Weighted clusters for the SU(3) Heisenberg model on the anisotropic honeycomb lattice, J = (1, 0.5)

SU(3) spins, each with three colours, sit on the infinite anisotropic honeycomb lattice. Its 2D cell has two sites (A1, A2), and A2(−1,0) is A2 shifted by (−1,0) cells. Each cell's three bonds form two symmetry classes:
class 1, J₁ = 1: A1–A2, A1–A2(−1,0) (making chains)
class 2, J₂ = 0.5: A1–A2(0,−1) (making dimers)
H = Σ J Pᵢⱼ counts each bond once. Pᵢⱼ swaps two sites' colours. Bound the ground-state energy per site, e.

Bounds are rounded outwards (lower ones down, upper ones up). Unless stated otherwise, gaps and percentages come from the printed numbers.

Let p₁, p₂ be the means of ⟨P⟩ over each class. Then e = p₁ + 0.25 p₂. The contents of Young diagrams with at most three rows show p₁ ≥ −1 on a bond and 2p₁ + p₂ ≥ −2 on a three-arm star (A1, A2, A2(−1,0), A2(0,−1)). Multiplying by 0.5 and 0.25 and summing gives e ≥ −1.0000.

Any state bounds e from above. These repeat a unit along the given cell vectors, perhaps with commuting or disjoint gates on top, so that interval arithmetic can evaluate them on the infinite lattice.
optimized unit | repeated by | e ≤
two unentangled spins | (1,0) (0,1) | 10⁻⁶
two 9-site clusters | (3,−3) (1,2) | −0.5683
two 9-site clusters joined by two 3-site and one 2-site gate | (3,−3) (1,2) | −0.6062

For Anderson's cluster bound, spread one cell's total couplings, 2 for p₁ and 0.5 for p₂, over the matching terms in a cluster, to make an operator W. Averaged over its symmetry copies, ⟨W⟩ = 2e in the ground state, so e ≥ λ/2 for its lowest eigenvalue λ. The weights can be tuned, and other terms added with weights that cancel over equivalent places, since neither changes that average. These are five of 32 clusters tried with tuned weights, each the best trade-off of bound and simplicity in its size range, except III, picked as a weaker contrast:
I, A1 with its three neighbours: A1, A2(0,−1), A2, A2(−1,0)
II, A1 with its three neighbours and two further sites: A1, A2(0,−1), A2, A2(−1,0), A1(1,0), A1(−1,0)
III, a hexagon with two of its six neighbours: A1, A2, A1(1,0), A2(1,−1), A1(1,−1), A2(0,−1), A1(0,1), A2(1,−2)
IV, A1 with its three neighbours and five further sites: A1, A2(0,−1), A2, A2(−1,0), A1(0,1), A1(−1,1), A2(−1,1), A1(1,0), A1(−1,0)
V, A1 with its three neighbours and seven further sites: A1, A2(0,−1), A2, A2(−1,0), A1(0,1), A1(−1,1), A2(−1,1), A1(1,0), A1(−1,0), A2(1,0), A2(−2,0)

The table has certified lower bounds on e, with the number of free weights in brackets. The gap is from a row's best bound to the best trial state's energy, relative to 1.0229, that state's depth below the infinite-temperature energy 5/12.
cluster | sites | bonds by class | equal weights | tuned weights | added pair terms | added three-site terms | gap | seconds
I | 4 | 2+1 | −0.9572 | none free | none free | none free | 34% | <0.1
II | 6 | 4+1 | −0.8658 | −0.7986 (1) | −0.7958 (2) | −0.7887 (4) | 18% | 0.2
III | 8 | 4+4 | −0.9460 | −0.9427 (1) | −0.9338 (2) | −0.9331 (4) | 32% | 0.6
IV | 9 | 6+3 | −0.8344 | −0.7542 (3) | −0.7449 (9) | −0.7371 (26) | 13% | 3
V | 11 | 8+3 | −0.8473 | −0.7396 (4) | −0.7276 (16) | not run | 12% | 11
On V, tuned weights close 45% of the gap from −0.8473 and added pair terms 5.0%. The 6 sites of II beat the 8 of III by 0.1444.

Number the sites of V from 1 to 11. Each row's terms share its weight evenly.
for | terms | equal weight | mean in a ground state of that W | tuned weight
p₁ | 1–3, 1–4 | 0.5 | −0.447 | 1.21
p₁ | 3–8, 4–9 | 0.5 | −0.728 | 0.63
p₁ | 5–7, 6–7 | 0.5 | −0.923 | 0.01
p₁ | 8–10, 9–11 | 0.5 | −0.958 | 0.15
p₂ | 1–2 | 1/6 | −0.704 | 0.19
p₂ | 3–5, 4–6 | 1/3 | −0.148 | 0.31
Equal weights let p₁ be −0.958 on 8–10 but −0.447 on the equivalent 1–3. Tuning gives these two terms the weights 0.075 and 0.61, and both means become −0.670 in a mixture of the tuned W's lowest states. For the Young diagrams [4,4,3], [5,4,2], [5,3,3], [6,3,2], [7,2,2], W's lowest levels are −1.4792, −1.4738, −1.4718, −1.4626, −1.4084, and no other sector goes below the least of them. With these rounded weights, interval Cholesky factorization proves W ≥ −1.4792, so e ≥ −0.7396.

That optimum still tells apart operators that the lattice makes equivalent. Added terms equalize the sets (a), (b) and (c) in turn, each the best of up to four tried, using eight of the twelve further free weights.
set | added terms | mean just before its turn | weight
(a) | P on 1–8, 1–9 | 0.104 | −0.002
(a) | P on 3–4 | 0.089 | 0.004
(a) | P on 3–10, 4–11 | 0.093 | 0.035
(a) | P on 5–6 | −0.449 | −0.037
(b) | P on 2–10, 2–11 | −0.190 | −0.039
(b) | P on 5–9, 6–8 | 0.037 | 0.011
(b) | P on 7–10, 7–11 | 0.225 | 0.028
(c) | P on 1–5, 1–6 | 0.408 | 0.003
(c) | P on 2–3, 2–4 | 0.303 | 0.016
(c) | P on 3–7, 4–7 | 0.344 | 0.028
(c) | P on 5–8, 6–9 | 0.059 | −0.047
The six earlier weights are now 1.135, 0.632, 0.097, 0.136, 0.178, 0.322. With this rounding, W ≥ −1.4585, so e ≥ −0.7293, a gain of 0.0103. With unrounded weights, the three steps bring 30.4%, 29.2% and 40.4% of the gain. The table's −0.7276 comes from a separate certificate, with all 16 free weights tuned to seven decimals.

The best lower bound is the table's entry for V with added pair terms, whose certificate isn't printed. So −0.7276 ≤ e ≤ −0.6062, which is 0.6062 to 0.7276 below the unentangled state's 0. Diagonalizing 10 sites with periods (2,1) (1,−2) gives an uncertified −0.6396.
uncertified mean | optimum of cluster V | best trial state | difference × coefficient in e
p₁ | −0.6669 | −0.6726 | −0.0057
p₂ | −0.2425 | 0.2653 | 0.1270
The last column adds up to 0.1213, which differs from cluster V's gap of 0.1214 owing to rounding.

Retuning cluster IV, without added terms, at other values of J₂ gives these bounds, beside its uncertified means:
J₂ | e ≥ | p₁ | p₂
−0.1 | −0.7894 | −0.77 | 0.49
0.1 | −0.7567 | −0.77 | 0.17
0.3 | −0.7471 | −0.75 | 0.02
0.7 | −0.7800 | −0.66 | −0.35
0.9 | −0.8253 | −0.57 | −0.56
1.3 | −0.9631 | −0.47 | −0.75
Used as a trial state at another J₂, the original ground state has energy e + (0.5 p₂)(J₂ − 0.5), which can't be below that row's bound. Since e ≤ −0.6062, J₂ = 1.3 gives p₂ ≥ (−0.9631 + 0.6062)/0.4 ≥ −0.893 and J₂ = −0.1 gives p₂ ≤ (−0.7894 + 0.6062)/(−0.3) ≤ 0.611.